The zero-point energy of springs on a bow tie

Each site has a position x and a momentum p = −i∂/∂x. Enclose the lowest eigenvalue E₀ of
  (a) 2H = Σ pᵢ² + 3x₁² + x₂² + 3x₃² + 3x₄² + x₅² + (x₁ − x₂)² + (x₁ − x₃)² + 2(x₂ − x₃)² + 4(x₃ − x₄)² + (x₃ − x₅)² + 4(x₄ − x₅)²
  (b) 2H = Σ pᵢ² + x₁² + x₂² + x₃² + 3x₄² + 3x₅² + 3(x₁ − x₂)² + (x₁ − x₃)² + (x₂ − x₃)² + 3(x₃ − x₄)² + 3(x₃ − x₅)² + (x₄ − x₅)²
  (c) 2H = Σ pᵢ² + x₁² + x₂² + x₃² + x₄² + x₅² + 3(x₁ − x₂)² + 3(x₁ − x₃)² + 3(x₂ − x₃)² + 3(x₃ − x₄)² + 3(x₃ − x₅)² + 3(x₄ − x₅)²

Bounds are rounded outwards (lower ones down, upper ones up), and the rounded matrix W has its diagonal lowered where the proof needs it. Percentages come from the rounded numbers as printed.

(a) The potential is xᵀKx/2, with K = [[5, −1, −1, 0, 0], [−1, 4, −2, 0, 0], [−1, −2, 11, −4, −1], [0, 0, −4, 11, −4], [0, 0, −1, −4, 6]]. Dropping the springs gives E₀ ≥ 1 + 3√3/2 ≥ 3.5980, and a product of Gaussians gives E₀ ≤ ½Σ√Kᵢᵢ = 1 + √5/2 + √6/2 + √11 ≤ 6.6595. The exact answer is ½ tr √K, so let W be a rounded, symmetric √K. With A = ∇ + Wx and R = K − W², 2H = A†·A + ΣWᵢᵢ + xᵀRx. If R is diagonally dominant then R ⪰ 0, and ½ tr W is a lower bound. The energy of the state exp(−xᵀWx/2) exceeds that by ¼ tr(RW⁻¹), which is at most (tr R)/(4w) if W ⪰ w > 0.

Keeping only the diagonal and the bonds, take W = [[2.1, −0.3, −0.2, 0, 0], [−0.3, 1.7, −0.4, 0, 0], [−0.2, −0.4, 3.1, −0.7, −0.3], [0, 0, −0.7, 3, −0.8], [0, 0, −0.3, −0.8, 2.2]].
Then R = [[0.46, 0.06, −0.08, −0.14, −0.06], [0.06, 0.86, −0.14, −0.28, −0.12], [−0.08, −0.14, 0.61, 0.03, 0.03], [−0.14, −0.28, 0.03, 0.87, −0.05], [−0.06, −0.12, 0.03, −0.05, 0.43]], whose diagonal dominates by 0.12, 0.26, 0.33, 0.37, 0.17. So E₀ ≥ 6.05. Gershgorin's discs give w = 1, and E₀ ≤ 6.05 + 3.23/(4·1) = 6.8575, which does not improve on the earlier upper bound.

Take W = [[2.16, −0.26, −0.2, −0.04, −0.02], [−0.26, 1.9, −0.4, −0.06, −0.04], [−0.2, −0.4, 3.16, −0.66, −0.28], [−0.04, −0.06, −0.66, 3.12, −0.76], [−0.02, −0.04, −0.28, −0.76, 2.28]].
Then R = [[0.2248, −0.0276, −0.072, 0.0484, −0.008], [−0.0276, 0.1572, −0.0788, −0.0036, 0.0044], [−0.072, −0.0788, 0.3004, −0.1, 0.0016], [0.0484, −0.0036, −0.1, 0.2472, −0.084], [−0.008, 0.0044, 0.0016, −0.084, 0.1436]], whose diagonal dominates by 0.0688, 0.0428, 0.048, 0.0112, 0.0456. So E₀ ≥ 6.31. Gershgorin's discs give w = 1.14, and E₀ ≤ 6.31 + 1.0732/(4·1.14) ≤ 6.5454.

Hence 6.31 ≤ E₀ ≤ 6.5454, a gap of 8.0% of the upper bound on what the springs add (6.5454 − 3.598 = 2.9474). Numerically (uncertified) E₀ ≈ 6.4094, so the upper bound has 58% of the slack.

(b) Now K = [[5, −3, −1, 0, 0], [−3, 5, −1, 0, 0], [−1, −1, 9, −3, −3], [0, 0, −3, 7, −1], [0, 0, −3, −1, 7]]. Without springs, E₀ ≥ 3/2 + √3 ≥ 3.2320, and a product of Gaussians gives E₀ ≤ ½Σ√Kᵢᵢ = 3/2 + √5 + √7 ≤ 6.3819.

Take W = [[1.9, −0.7, −0.2, 0, 0], [−0.7, 1.9, −0.2, 0, 0], [−0.2, −0.2, 2.7, −0.6, −0.6], [0, 0, −0.6, 2.4, −0.3], [0, 0, −0.6, −0.3, 2.4]].
Then R = [[0.86, −0.38, −0.22, −0.12, −0.12], [−0.38, 0.86, −0.22, −0.12, −0.12], [−0.22, −0.22, 0.91, −0.12, −0.12], [−0.12, −0.12, −0.12, 0.79, 0.08], [−0.12, −0.12, −0.12, 0.08, 0.79]], whose diagonal dominates by 0.02, 0.02, 0.23, 0.35, 0.35. So E₀ ≥ 5.65. Gershgorin's discs give w = 1, and E₀ ≤ 5.65 + 4.21/(4·1) = 6.7025, which does not improve on the earlier upper bound.

Take W = [[2.06, −0.74, −0.24, −0.04, −0.04], [−0.74, 2.06, −0.24, −0.04, −0.04], [−0.24, −0.24, 2.82, −0.58, −0.58], [−0.04, −0.04, −0.58, 2.54, −0.26], [−0.04, −0.04, −0.58, −0.26, 2.54]].
Then R = [[0.148, −0.012, −0.0528, 0.0048, 0.0048], [−0.012, 0.148, −0.0528, 0.0048, 0.0048], [−0.0528, −0.0528, 0.2596, −0.0612, −0.0612], [0.0048, 0.0048, −0.0612, 0.1412, −0.0188], [0.0048, 0.0048, −0.0612, −0.0188, 0.1412]], whose diagonal dominates by 0.0736, 0.0736, 0.0316, 0.0516, 0.0516. So E₀ ≥ 6.01. Gershgorin's discs give w = 1, and E₀ ≤ 6.01 + 0.838/(4·1) = 6.2195.

Hence 6.01 ≤ E₀ ≤ 6.2195, a gap of 7.0% of the upper bound on what the springs add (6.2195 − 3.232 = 2.9875). Numerically E₀ ≈ 6.0960, so the upper bound has 59% of the slack.

(c) Now K = [[7, −3, −3, 0, 0], [−3, 7, −3, 0, 0], [−3, −3, 13, −3, −3], [0, 0, −3, 7, −3], [0, 0, −3, −3, 7]]. Without springs, E₀ ≥ 5/2 = 2.5, and a product of Gaussians gives E₀ ≤ ½Σ√Kᵢᵢ = 2√7 + √13/2 ≤ 7.0943.

Keeping only the diagonal and the bonds, take W = [[2.2, −0.7, −0.6, 0, 0], [−0.7, 2.2, −0.6, 0, 0], [−0.6, −0.6, 3.3, −0.6, −0.6], [0, 0, −0.6, 2.2, −0.7], [0, 0, −0.6, −0.7, 2.2]].
Then R = [[1.31, −0.28, −0.12, −0.36, −0.36], [−0.28, 1.31, −0.12, −0.36, −0.36], [−0.12, −0.12, 0.67, −0.12, −0.12], [−0.36, −0.36, −0.12, 1.31, −0.28], [−0.36, −0.36, −0.12, −0.28, 1.31]], whose diagonal dominates by 0.19, 0.19, 0.19, 0.19, 0.19. So E₀ ≥ 6.05. Gershgorin's discs give w = 0.9, and E₀ ≤ 6.05 + 5.91/(4·0.9) = 923/120 ≤ 7.6917, which does not improve on the earlier upper bound.

Take W = [[2.48, −0.68, −0.6, −0.1, −0.1], [−0.68, 2.48, −0.6, −0.1, −0.1], [−0.6, −0.6, 3.4, −0.6, −0.6], [−0.1, −0.1, −0.6, 2.48, −0.68], [−0.1, −0.1, −0.6, −0.68, 2.48]].
Then R = [[0.0072, −0.0072, 0, 0, 0], [−0.0072, 0.0072, 0, 0, 0], [0, 0, 0, 0, 0], [0, 0, 0, 0.0072, −0.0072], [0, 0, 0, −0.0072, 0.0072]], whose diagonal dominates by 0, 0, 0, 0, 0. So E₀ ≥ 6.66. Gershgorin's discs give w = 1, and E₀ ≤ 6.66 + 0.0288/(4·1) = 6.6672.

Hence 6.66 ≤ E₀ ≤ 6.6672, a gap of 0.17% of the upper bound on what the springs add (6.6672 − 2.5 = 4.1672). Numerically E₀ ≈ 6.66228, so the upper bound has 68% of the slack.